First stop band for sound in a laminate of five layers

Longitudinal waves cross an infinite laminate of period 1, obeying −(p u′)′ = λ w u with λ = (2πν)². Its layers have thicknesses d = 0.05, 0.1, 0.6, 0.1 and 0.15, moduli p = 1, 5, 1, 10 and 10, and densities w = 5, 8, 3, 1.5 and 12. Bound the frequencies ν₁ and ν₂ at the edges of the first gap.

Bounds are rounded outwards (lower ones down, upper ones up). Percentages come from the printed numbers, and those after “at least” are rounded down.

The edges are the two lowest antiperiodic eigenvalues λⱼ = 1/xⱼ, and by Hadamard's theorem the period's transfer matrix has (2 + tr T)/4 = Π(1 − λxⱼ). A layer with r = d/p, m = wd and φ² = λrm multiplies (u, pu′) by [[cos φ, r sin φ/φ], [−λm sin φ/φ, cos φ]]. The running product T is a power series with exact rational coefficients, shown here cut short and rounded:

through layer | r | m | T₁₁ | T₁₂ | T₂₁ | T₂₂
1 | 0.05 | 0.25 | 1 − 0.00625λ + 6.5104×10⁻⁶λ² | 0.05 − 0.00010417λ | −0.25λ + 0.00052083λ² | 1 − 0.00625λ + 6.5104×10⁻⁶λ²
2 | 0.02 | 0.8 | 1 − 0.01925λ + 9.0927×10⁻⁵λ² | 0.07 − 0.0006825λ | −1.05λ + 0.0096542λ² | 1 − 0.05425λ + 0.00025718λ²
3 | 0.6 | 1.8 | 1 − 1.1893λ + 0.17828λ² | 0.67 − 0.17903λ | −2.85λ + 0.93530λ² | 1 − 0.72025λ + 0.10206λ²
4 | 0.01 | 0.15 | 1 − 1.2185λ + 0.18853λ² | 0.68 − 0.18674λ | −3λ + 1.1159λ² | 1 − 0.8215λ + 0.12948λ²
5 | 0.015 | 1.8 | 1 − 1.277λ + 0.22195λ² | 0.695 − 0.20831λ | −4.8λ + 3.3578λ² | 1 − 2.059λ + 0.48224λ²

The full, unrounded product has
(2 + tr T)/4 ≈ 1 − 0.834 λ + 0.176048 λ² − 0.0142539 λ³ + 0.000600600 λ⁴ − 1.53724×10⁻⁵ λ⁵ + …

The xⱼ are the Green's operator's eigenvalues, all positive, and Newton's identities give its traces sₙ = Σ xⱼⁿ:
s₁ = Σr Σm/4 = 0.695×4.8/4 = 0.834
s₂ ≈ 0.834 s₁ − 0.176048 × 2 ≈ 0.343460
s₃ ≈ 0.834 s₂ − 0.176048 s₁ + 0.0142539 × 3 ≈ 0.182383
s₄ ≈ 0.834 s₃ − 0.176048 s₂ + 0.0142539 s₁ − 0.000600600 × 4 ≈ 0.101127
s₅ ≈ 0.834 s₄ − 0.176048 s₃ + 0.0142539 s₂ − 0.000600600 s₁ + 1.53724×10⁻⁵ × 5 ≈ 0.0567034

Since x₁ ≤ s₁, ν₁ ≥ 0.174 (Lyapunov, Krein). The ratio sₙ/sₙ₋₁ bounds x₁ from below, being a weighted mean of the xⱼ. Likewise the roots of (s₃ − xs₂)(s₅ − xs₄) = (s₄ − xs₃)² are Ritz values, and bound x₁ and x₂ from below. From these s₂ to s₅, x² − 0.70193x + 0.078302 ≈ 0, so x₁ ≥ 0.56280 and x₂ ≥ 0.139. Each leaves less of s₅ for the other: x₁⁵ + x₂⁵ ≤ s₅, with x₂ ≤ x₁, gives x₁ ≤ 0.56318 and x₂ ≤ 0.189. The exact traces confirm all four. Without rounding, in terms of ν = 1/(2π√x), and ending at other traces, against a true gap of about 0.1912 (uncertified, from the roots of 2 + tr T):

last trace | ν₁ | ν₂ | share of the gap proved
1 | ≥ 0.174 | ≥ 0.246 | none
2 | [0.207, 0.249] | ≥ 0.247 | none
3 | [0.2113, 0.2185] | ≥ 0.281 | 32.7%
4 | [0.2119, 0.2130] | [0.318, 0.574] | 54.9%
5 | [0.212079, 0.212150] | [0.366, 0.427] | 80.5%
6 | [0.2120935, 0.2120977] | [0.392, 0.408] | 94.1%
7 | [0.2120944, 0.2120947] | [0.4007, 0.4042] | 98.6%
8 | [0.2120945, 0.2120946] | [0.40273, 0.40349] | 99.7%
9 | [0.2120945, 0.2120946] | [0.40317, 0.40334] | 99.9%

Nine traces take 17 ms and forbid 0.2120946 < ν < 0.40317, a band 62% as wide as its central frequency. By their upper bounds, the two edges supply at least 67% and 18% of s₁, and 97% and 2.0% of s₃. The travel time is Σ√(rm) ≈ 0.112 + 0.126 + 1.04 + 0.0387 + 0.164, so Bragg's condition gives ν ≈ 0.338, inside the gap.